Ground-state bootstrap of a loop of five Josephson junctions

Superconducting islands 1, 2, 3 and 4 and the ground, 0, are joined by the junctions 1–0, 1–3, 2–3, 2–4 (flux phase π) and 4–0. A junction of the default area, 1, has capacitance C and Josephson energy 10, in units of e²/2C. A further capacitance C joins each of 1–2, 2–3 and 3–4. H = 4nᵀc⁻¹n + V, where c is the capacitance matrix in units of C, nⱼ = −i ∂/∂φⱼ counts Cooper pairs, with no cut-off, and
  V = −10 cos φ₁ − 10 cos φ₄ − 10 cos(φ₁ − φ₃) + 10 cos(φ₂ − φ₄) − 10 cos(φ₂ − φ₃).
Bound the ground energy E₀ on both sides.

Bounds, including derived ones, are rounded outwards (lower ones down, upper ones up). Gaps and growth factors come from the printed numbers.

Here c = [3, −1, −1, 0; −1, 4, −2, −1; −1, −2, 4, −1; 0, −1, −1, 3], so the charging energy is (8n₁² + 12n₁n₂ + 12n₁n₃ + 8n₁n₄ + 10n₂² + 16n₂n₃ + 12n₂n₄ + 10n₃² + 12n₃n₄ + 8n₄²)/3. The ground state is invariant under (φ₁, φ₂, φ₃, φ₄) → (−φ₁, −φ₂, −φ₃, −φ₄) and (φ₁, φ₂, φ₃, φ₄) → (φ₄, φ₃ + π, φ₂ + π, φ₁). For an angle θ, write i[H, θ] = 2κm with [θ, m] = i, and V′ = i[m, V]. The stationarity of m sin tθ is the recursion 2κt⟨m cos tθ m⟩ = ⟨V′ sin tθ⟩ − ½κt³⟨cos tθ⟩. For instance, at t = 1:
  θ = φ₁: κ = 8/3, m = n₁ + 0.75n₂ + 0.75n₃ + 0.5n₄, V′ = 10 sin φ₁ + 5 sin φ₄ + 2.5 sin(φ₁ − φ₃) − 2.5 sin(φ₂ − φ₄)
    ⟨m cos θ m⟩ = (60 − 16⟨cos φ₁⟩ + 15⟨cos φ₃⟩ − 60⟨cos 2φ₁⟩ − 30⟨cos(φ₁ + φ₄)⟩ + 30⟨cos(φ₁ − φ₄)⟩ − 15⟨cos(2φ₁ − φ₃)⟩ + 15⟨cos(φ₁ + φ₂ − φ₄)⟩ − 15⟨cos(φ₁ − φ₂ + φ₄)⟩)/64
  θ = φ₁ − φ₃: κ = 2, m = (n₁ − n₂ − 2n₃ − n₄)/3, V′ = (10 sin φ₁ − 10 sin φ₄ + 30 sin(φ₁ − φ₃) + 10 sin(φ₂ − φ₃))/3
    ⟨m cos θ m⟩ = (15 + 5⟨cos φ₃⟩ − 3⟨cos(φ₁ − φ₃)⟩ + 5⟨cos(φ₁ − φ₂)⟩ − 5⟨cos(2φ₁ − φ₃)⟩ + 5⟨cos(φ₁ − φ₃ + φ₄)⟩ − 5⟨cos(φ₁ − φ₃ − φ₄)⟩ − 15⟨cos(2φ₁ − 2φ₃)⟩ − 5⟨cos(φ₁ + φ₂ − 2φ₃)⟩)/12

For a real periodic F, H is the local energy ε = (H exp F)/exp F plus a positive form in the operators ∂ⱼ − ∂ⱼF. Take
  F = cos φ₁ + cos φ₄ + 1.2 cos(φ₁ − φ₃) − 1.2 cos(φ₂ − φ₄) + 1.4 cos(φ₂ − φ₃)
  ∂₁F = −sin φ₁ − 1.2 sin(φ₁ − φ₃)
  ∂₂F = 1.2 sin(φ₂ − φ₄) − 1.4 sin(φ₂ − φ₃)
  ∂₃F = 1.2 sin(φ₁ − φ₃) + 1.4 sin(φ₂ − φ₃)
  ∂₄F = −sin φ₄ − 1.2 sin(φ₂ − φ₄)
  ε = (−514 − 550 cos φ₁ + 60 cos φ₂ − 60 cos φ₃ − 550 cos φ₄ + 100 cos 2φ₁ + 100 cos(φ₁ + φ₄) − 100 cos(φ₁ − φ₄) − 570 cos(φ₁ − φ₃) − 84 cos(φ₁ − φ₂) + 570 cos(φ₂ − φ₄) − 610 cos(φ₂ − φ₃) + 84 cos(φ₃ − φ₄) + 100 cos 2φ₄ + 60 cos(2φ₁ − φ₃) − 60 cos(φ₁ + φ₂ − φ₄) − 60 cos(φ₁ − φ₃ + φ₄) + 60 cos(φ₁ − φ₃ − φ₄) + 60 cos(φ₁ − φ₂ + φ₄) − 60 cos(φ₂ − 2φ₄) + 108 cos(2φ₁ − 2φ₃) + 84 cos(φ₁ + φ₂ − 2φ₃) + 108 cos(2φ₂ − 2φ₄) − 84 cos(2φ₂ − φ₃ − φ₄) + 98 cos(2φ₂ − 2φ₃))/75
A sum of squares proves ε ≥ −30.9, so E₀ ≥ −30.9.

At level L, an operator O combines products of up to L of V's exponentials, and of up to L − 1 with one nⱼ. Every state has ⟨O†O⟩ ≥ 0, and the ground state is stationary and has ⟨O†[H, O]⟩ ≥ 0 too. The least and greatest ⟨H⟩ that they allow bound E₀, by exactly checked semidefinite duals. The gap is from the lower bound to the best trial energy, relative to the zero-point energy, E₀ − min V ≈ 12.2.

L | operators | lower, from ⟨O†O⟩ alone | lower | upper | gap | seconds
1 | 15 | −37.3 | −37.1 | none | 0.73 | 0.1
2 | 105 | −28.41 | −28.298 | −24.6 | 0.0064 | 26

Trial states give E₀ ≤ −22.2 (a product state) and E₀ ≤ −28.220 (all |nⱼ| ≤ 9). With constraints left out at level 2:

restriction | lower | distance from the best trial energy grows by
only multiples of one term's angle | −28.78 | ×7.2
⟨O†[H, O]⟩ ≥ 0 only at level 1, stationarity kept | −28.40 | ×2.3
no new operator uses φ₂ − φ₃ | −28.49 | ×3.5

The constraints bound other means too. The last two columns are uncertified.

mean of | certified at level 2, with ⟨H⟩ ≤ the trial energy | an optimum of ⟨O†O⟩ ≥ 0 at level 1 | product state
cos φ₁ | [0.631, 0.665] | 0.84 | 0.73
cos(φ₁ − φ₃) | [0.668, 0.694] | 0.86 | 0.54
cos(φ₂ − φ₃) | [0.699, 0.736] | 0.89 | 0.51
n₁² | [1.026, 1.121] | 1.06 | 0.77

With a flux phase of 0 on junction 2–4 instead, level 2 and a trial state put E₀ in [−36.2452, −36.2395], lower by at least 7.94.